The one-dimensional exponential model of H₄²⁺

Two electrons on a continuous line repel by w(r) = exp(−r/3), in atomic units. Fixed nuclei of charges 1, 1, 1 and 1 at x = −4.5, −1.5, 1.5 and 4.5 attract each with v(x) = −exp(−|x + 4.5|/3) − exp(−|x + 1.5|/3) − exp(−|x − 1.5|/3) − exp(−|x − 4.5|/3). E is the lowest triplet, and E′ the second triplet. Nuclear repulsion is not included.

Bounds, including those on v, orbital energies and Onsager's cost, are rounded outwards (lower ones down, upper ones up). Gaps come from the printed numbers.

Cutting the line at ±11 with Neumann conditions can only lower E, and v ≥ −0.178 outside. With one or two electrons out there, their repulsion dropped and the rest bounded as below, the energy is at least −1.655 − 0.178 = −1.833 or −2 × 0.178 = −0.356. So a lower bound for |x| < 11 holds on the whole line, up to −1.833.

At the nuclei, v(1.5) = −exp(−2) − exp(−1) − 1 − exp(−1) = −1.871 and v(4.5) = −exp(−3) − exp(−2) − exp(−1) − 1 = −1.553. Inside the cuts, orbitals 1 to 5 have energies of at least −1.6544, −1.4751, −1.2641, −1.1028, −0.8380. Dropping w gives E ≥ −1.6544 − 1.4751 = −3.1295.

Onsager: w is positive definite, so the two electrons with countercharges 0.4, 0.6, 0.6 and 0.4 at −4.5, −1.5, 1.5 and 4.5 have energy ≥ 0, self-terms included. In place of their repulsion, v becomes −0.6 exp(−|x + 4.5|/3) − 0.4 exp(−|x + 1.5|/3) − 0.4 exp(−|x − 1.5|/3) − 0.6 exp(−|x − 4.5|/3), at a cost of ½(2 + 0.4² + 0.6² + 0.6² + 0.4²)w(0) + 0.84w(3) + 0.48w(6) + 0.16w(9) ≤ 1.902. The new levels inside the cuts give E ≥ −0.753 − 0.664 − 1.902 = −3.319, worse than dropping w.

A preliminary trial state gives E ≤ −2.84. Bazley's inequality w ≥ P[P(w + c)⁻¹P]⁻¹P − c holds for any projection P and shift c > 0. If P keeps the orbital products with energy under the cutoff −2.84 + c, all others stay at or above −2.84, and a finite matrix gives the bound. For the orbitals (1,2) alone, ⟨w⟩ ≈ 0.476 − 0.143 ≈ 0.333 would become 1/2.637 − 0.1 ≈ 0.279 at c = 0.1. The cutoff −2.74 keeps (1,2), (1,3) and (1,4), where 1/(w + 0.1) ≈ [[2.637, 0, 0.503], [0, 2.695, 0], [0.503, 0, 2.851]]. From unrounded entries and orbital energies, H becomes [[−2.837, 0, −0.069], [0, −2.647, 0], [−0.069, 0, −2.494]], which gives −2.851. The final trial state's main configurations in the first eight orbitals have these uncertified weights.
orbitals | energy | in that matrix's lowest state | in the final trial state
(1,2) | −1.6544 − 1.4751 = −3.1295 | 0.9636 | 0.8726
(2,3) | −1.4751 − 1.2641 = −2.7392 | left out | 0.0915
(1,4) | −1.6544 − 1.1028 = −2.7572 | 0.0364 | 0.0354
(2,5) | −1.4751 − 0.8380 = −2.3131 | left out | 0.0003
all others | – | under 0.0005 | 0.0002

Rayleigh–Ritz with walls at ±11 gives upper bounds, and gaps are relative to w's effect, 0.281.
c | cutoff | Neumann states | lower | upper | gap | time
0.1 | −2.74 | 3 | −2.851 | −2.808 | 15% | 50 ms
0.7 | −2.14 | 9 | −2.84893 | −2.84878 | 0.053% | 50 ms
1.5 | −1.34 | 32 | −2.848889 | −2.848858 | 0.011% | 60 ms
3 | 0.16 | 86 | −2.8488809 | −2.8488752 | 0.0020% | 80 ms
So −2.8488809 ≤ E ≤ −2.8488752. The trial state has ⟨w⟩ ≈ 0.231 and largest natural occupations 0.995, 0.995, 0.005, 0.005, with 0.34, 0.66, 0.66 and 0.34 electrons nearest to x = −4.5, −1.5, 1.5 and 4.5.

The same method encloses the other state.
state | bound without w (inside the cuts) | main orbitals and weight | lower | upper | minus E
second triplet | −2.9185 | (1,3), 87% | −2.6467578 | −2.6467497 | [0.2021174, 0.2021312]

Moving the four nuclei gives:
spacings | nuclear repulsion | that plus E | E′ − E
2, 2, 2 | 3w(2) + 2w(4) + w(6) = 2.2028 | [−1.25804, −1.25803] | [0.32190, 0.32192]
2.5, 2.5, 2.5 | 3w(2.5) + 2w(5) + w(7.5) = 1.7636 | [−1.36928, −1.36927] | [0.25344, 0.25346]
3, 3, 3 | 3w(3) + 2w(6) + w(9) = 1.42409596 | [−1.4247850, −1.4247792] | [0.2021174, 0.2021312]
3.5, 3.5, 3.5 | 3w(3.5) + 2w(7) + w(10.5) = 1.1584 | [−1.44767, −1.44766] | [0.16189, 0.16192]
4.5, 4.5, 4.5 | 3w(4.5) + 2w(9) + w(13.5) = 0.7801 | [−1.44329, −1.44328] | [0.10113, 0.10115]
So along this path the total has a local minimum between (3, 3, 3) and (4.5, 4.5, 4.5).